Temple's inequality by Wick ordering in two dimensions

(a) A particle in two dimensions has H = −∇² + V with V = x⁴/5 + y⁴/2 − x²y/4 + 4x² + y² (ħ²/2m = 1). E₀ is its lowest energy. Enclose E₀ from the mean and variance of H in a Gaussian.
(b) As in (a), with V = x⁴/2 + y⁴/2 − x²y/4 + 4x² + y².
(c) As in (a), with V = x⁴ + y⁴/2 − x²y/4 + 4x² + y².

Bounds are rounded outwards (lower ones down, upper ones up), and energy variances are rounded up. Gaps and percentages come from the rounded numbers as printed.

(a) The ground state is unchanged by every reversal of coordinates that keeps V; let E₁ be the next such level. With V₀ = 4x² + 16y²/9,
  V − V₀ = (1/5)(x² − 5y/8)² + (1/2)(y² − 44/45)² + 39y²/320 − 968/2025
V₀'s first such excited state is the one that grows as y times its Gaussian, at 2 + 4/3 + 8/3 = 6, so E₁ ≥ 6 − 968/2025 > 11/2 = ρ. If E₁ ≥ ρ, then (H − E₀)(H − ρ) ≥ 0, so a state of mean energy η < ρ and variance σ² gives Temple's bounds η − σ²/(ρ − η) ≤ E₀ ≤ η.

If a Gaussian φ² gives x the variance α, the Wick powers :x²: = x² − α, :x³: = x³ − 3αx and :x⁴: = x⁴ − 6αx² + 3α² are orthogonal, with ⟨(:xⁿ:)²⟩ = n!αⁿ. Mixed powers are their products. In them, the constant term of Hφ/φ is η and the rest gives σ².

Take φ = e^(−x² − 3y²/4), with variances (1/4, 1/3). Then
  Hφ/φ = x⁴/5 + y⁴/2 − x²y/4 − 5y²/4 + 7/2
    = (1/5):x⁴: + (1/2):y⁴: − (1/4):x²y: + (3/10):x²: − (1/4):y²: − (1/16):y: + 263/80
  σ² = (1/5)²(3/32) + (1/2)²(8/27) + (1/4)²(1/24) + (3/10)²(1/8) + (1/4)²(2/9) + (1/16)²(1/3) ≤ 0.107
with 69% of that from :y⁴:. So η = 263/80 and E₀ ≥ 263/80 − 0.107/(11/2 − 263/80) > 3.239.

So 3.239 ≤ E₀ ≤ 3.288, a gap of 1.5% of the zero-point energy. Numerically (uncertified) E₀ ≈ 3.2772. On the same scale the lower bound misses it by 1.2%, and the upper by 0.33%.

(b) With V₀ = 4x² + 9y²/4,
  V − V₀ = (1/2)(x² − y²/4 − 1/4)² + (15/32)(y² − 7/5)² + (1/4)(xy − x/2)² + 3x²/16 − 19/20
V₀'s first such excited state is the one that grows as y times its Gaussian, at 2 + 3/2 + 3 = 13/2, so E₁ ≥ 13/2 − 19/20 > 11/2 = ρ.

Take φ = e^(−x² − 3y²/4), with variances (1/4, 1/3). Then
  Hφ/φ = x⁴/2 + y⁴/2 − x²y/4 − 5y²/4 + 7/2
    = (1/2):x⁴: + (1/2):y⁴: − (1/4):x²y: + (3/4):x²: − (1/4):y²: − (1/16):y: + 107/32
  σ² = (1/2)²(3/32) + (1/2)²(8/27) + (1/4)²(1/24) + (3/4)²(1/8) + (1/4)²(2/9) + (1/16)²(1/3) ≤ 0.186
with 40% of that from :y⁴:. So η = 107/32 and E₀ ≥ 107/32 − 0.186/(11/2 − 107/32) > 3.257.

Take φ = e^(−9x²/8 − 3y²/4), with variances (2/9, 1/3). Then
  Hφ/φ = x⁴/2 + y⁴/2 − x²y/4 − 17x²/16 − 5y²/4 + 15/4
    = (1/2):x⁴: + (1/2):y⁴: − (1/4):x²y: − (19/48):x²: − (1/4):y²: − (1/18):y: + 721/216
  σ² = (1/2)²(128/2187) + (1/2)²(8/27) + (1/4)²(8/243) + (19/48)²(8/81) + (1/4)²(2/9) + (1/18)²(1/3) ≤ 0.122
with 61% of that from :y⁴:. So η = 721/216 and E₀ ≥ 721/216 − 0.122/(11/2 − 721/216) > 3.281.

So 3.281 ≤ E₀ ≤ 3.338, a gap of 1.7% of the zero-point energy. Numerically (uncertified) E₀ ≈ 3.3266. On the same scale the lower bounds 3.257 and 3.281 miss it by 2.1% and 1.4%, and the upper bounds 3.344 and 3.338 by 0.52% and 0.34%.

(c) With V₀ = 4x² + 9y²/4,
  V − V₀ = (x² − y²/8 − 1/8)² + (31/64)(y² − 41/31)² + (1/4)(xy − x/2)² + 3x²/16 − 107/124
V₀'s first such excited state is the one that grows as y times its Gaussian, at 2 + 3/2 + 3 = 13/2, so E₁ ≥ 13/2 − 107/124 > 28/5 = ρ.

Take φ = e^(−5x²/4 − 3y²/4), with variances (1/5, 1/3). Then
  Hφ/φ = x⁴ + y⁴/2 − x²y/4 − 9x²/4 − 5y²/4 + 4
    = :x⁴: + (1/2):y⁴: − (1/4):x²y: − (21/20):x²: − (1/4):y²: − (1/20):y: + 171/50
  σ² = (24/625) + (1/2)²(8/27) + (1/4)²(2/75) + (21/20)²(2/25) + (1/4)²(2/9) + (1/20)²(1/3) ≤ 0.218
with 40% of that from :x²:. So η = 171/50 and E₀ ≥ 171/50 − 0.218/(28/5 − 171/50) = 83/25 = 3.32.

Take φ = e^(−9x²/8 − 3y²/4), with variances (2/9, 1/3). Then
  Hφ/φ = x⁴ + y⁴/2 − x²y/4 − 17x²/16 − 5y²/4 + 15/4
    = :x⁴: + (1/2):y⁴: − (1/4):x²y: + (13/48):x²: − (1/4):y²: − (1/18):y: + 737/216
  σ² = (128/2187) + (1/2)²(8/27) + (1/4)²(8/243) + (13/48)²(8/81) + (1/4)²(2/9) + (1/18)²(1/3) ≤ 0.157
with 47% of that from :y⁴:. So η = 737/216 and E₀ ≥ 737/216 − 0.157/(28/5 − 737/216) > 3.340.

So 3.340 ≤ E₀ ≤ 3.413, a gap of 2.1% of the zero-point energy. Numerically (uncertified) E₀ ≈ 3.4001. On the same scale the lower bounds 3.320 and 3.340 miss it by 2.4% and 1.8%, and the upper bounds 3.420 and 3.413 by 0.59% and 0.38%.